Quenched free energy of a disordered interface between two walls

An interface has heights 0 to 3, and at each step stays level, with weight x, or moves by one. It then gains the weight u at height 0 or v at height 3. Steps are independently of type A with (x, v) = (1, 3) or B with (x, v) = (6, 2), with probabilities 4/5 and 1/5, and u = 2 throughout. Bound γ = lim ⟨ln Z⟩/N = −βf per step.

Bounds are rounded outwards (lower ones down, upper ones up), as are the least and greatest ratios below. Gaps come from the printed numbers.

The state is the height. From the old state (row) to the new (column), the transfer matrices are A = [2 1 0 0; 2 1 1 0; 0 1 1 3; 0 0 1 3] and B = [12 1 0 0; 2 6 1 0; 0 1 6 2; 0 0 1 12].

By Jensen, averaging Z itself bounds γ from above: (4/5)A + (1/5)B = [20 5 0 0; 10 10 5 0; 0 5 10 14; 0 0 5 24]/5 has the characteristic polynomial 5λ⁴ − 64λ³ + 263λ² − 364λ + 108 and top eigenvalue 5.6606, so γ ≤ 1.7336. Multiplying each type's matrix by some c > 0 only adds ⟨ln c⟩ to γ, but can improve this annealed bound (Morita). Annealing shifts the types' frequencies to 0.577 and 0.423, and c = (3, 1) counters that. It gives [36 13 0 0; 26 18 13 0; 0 13 18 38; 0 0 13 48]/5, with eigenvalue 12.2351, and subtracting (4/5) ln 3 leaves γ ≤ 1.6255. Such weights on runs of 2, 3 and 4 steps give 1.62521, 1.62521 and 1.62521. From below, ln Z is convex in the entries' logarithms, so each entry may be replaced by its geometric mean: [2.86194 1 0 0; 2 1.43097 1 0; 0 1 1.43097 2.76632; 0 0 1 3.95852] has eigenvalue 4.8712, and γ ≥ 1.5833.

End the product of matrices with the column e = (1, 2, 4, 4), which doesn't change γ. A step M after the k steps W multiplies Z by a weighted mean of the ratios of WMe's components to We's, whatever came earlier. So the mean logarithms of the least and greatest ratio bound γ.
k = 0: Ae = (4, 8, 18, 16): 4 to 9/2; Be = (14, 18, 34, 52): 17/2 to 14. So (4/5) ln 4 + (1/5) ln(17/2) ≤ γ ≤ (4/5) ln(9/2) + (1/5) ln 14, or 1.537 ≤ γ ≤ 1.732.
k = 1: AAe = (16, 34, 74, 66): 4 to 17/4; ABe = (46, 80, 208, 190): 10 to 95/8; BAe = (56, 74, 148, 210): 4 to 74/17; BBe = (186, 170, 326, 658): 85/9 to 93/7. So (4/5) ln 4 + (4/25) ln 10 + (1/25) ln(85/9) ≤ γ ≤ (16/25) ln(17/4) + (4/25) ln(95/8) + (4/25) ln(74/17) + (1/25) ln(93/7), or 1.567 ≤ γ ≤ 1.661.
k = 2: AAAe = (66, 140, 306, 272): 70/17 to 153/37; AABe = (172, 380, 858, 778): 43/4 to 389/33; ABAe = (186, 334, 852, 778): 93/23 to 167/40; ABBe = (542, 868, 2470, 2300): 217/20 to 230/19; BAAe = (226, 310, 610, 866): 113/28 to 155/37; BABe = (632, 780, 1708, 2488): 390/37 to 11.848; BBAe = (746, 704, 1382, 2668): 373/93 to 691/163; BBBe = (2402, 1718, 3442, 8222): 859/85 to 1201/93. The unrounded ratios give 1.600 ≤ γ ≤ 1.635.
k = 3: AAAAe = (272, 578, 1262, 1122): 136/33 to 289/70; AAABe = (724, 1582, 3572, 3192): 362/33 to 399/34; AABAe = (706, 1558, 3520, 3186): 4.095 to 353/86; AABBe = (1952, 4422, 10238, 9370): 488/43 to 12.044; ABAAe = (762, 1372, 3518, 3208): 127/31 to 4.130; ABABe = (2044, 3752, 9952, 9172): 1022/93 to 11.790; ABBAe = (2196, 3578, 10090, 9386): 4.051 to 4.123; ABBBe = (6522, 9964, 29826, 28108): 11.479 to 12.221; BAAAe = (932, 1278, 2520, 3570): 4.122 to 252/61; BAABe = (2444, 3482, 7084, 10194): 10.814 to 11.772; BABAe = (2566, 3228, 7002, 10188): 4.060 to 269/65; BABBe = (7372, 8762, 20288, 30070): 337/30 to 12.087; BBAAe = (3022, 2922, 5702, 11002): 4.050 to 4.151; BBABe = (8364, 7652, 16004, 31564): 10.869 to 11.831; BBBAe = (9656, 7098, 14332, 33398): 4.019 to 4.164; BBBBe = (30542, 18554, 38814, 102106): 10.799 to 12.716. The unrounded ratios give 1.610 ≤ γ ≤ 1.629.

Gaps are relative to the plain annealed bound's excess over the last row's midpoint, 0.109.
k | sequences | γ ≥ | γ ≤ | gap | time
3 | 16 | 1.610 | 1.629 | 17% | <0.01 s
4 | 32 | 1.613 | 1.627 | 13% | <0.01 s
5 | 64 | 1.6164 | 1.6261 | 8.9% | <0.01 s
6 | 128 | 1.6183 | 1.6258 | 6.9% | <0.01 s
7 | 256 | 1.6198 | 1.6257 | 5.4% | <0.01 s
8 | 512 | 1.6209 | 1.6256 | 4.3% | <0.01 s
10 | 2,048 | 1.6226 | 1.6255 | 2.7% | 0.01 s
12 | 8,192 | 1.6236 | 1.6254 | 1.7% | 0.05 s
14 | 32,768 | 1.6242 | 1.6253 | 1.0% | 0.2 s
16 | 131,072 | 1.62462 | 1.62526 | 0.59% | 0.9 s
18 | 524,288 | 1.62485 | 1.62524 | 0.36% | 4 s

The periodic chain AABAA = [636 354 181 207; 710 446 399 804; 370 402 902 2433; 146 272 815 2298] grows at 1.6237 per step, below γ. Long pure stretches, with eigenvalues 4.1249 and (19 + √33)/2, give 1.6367, above γ.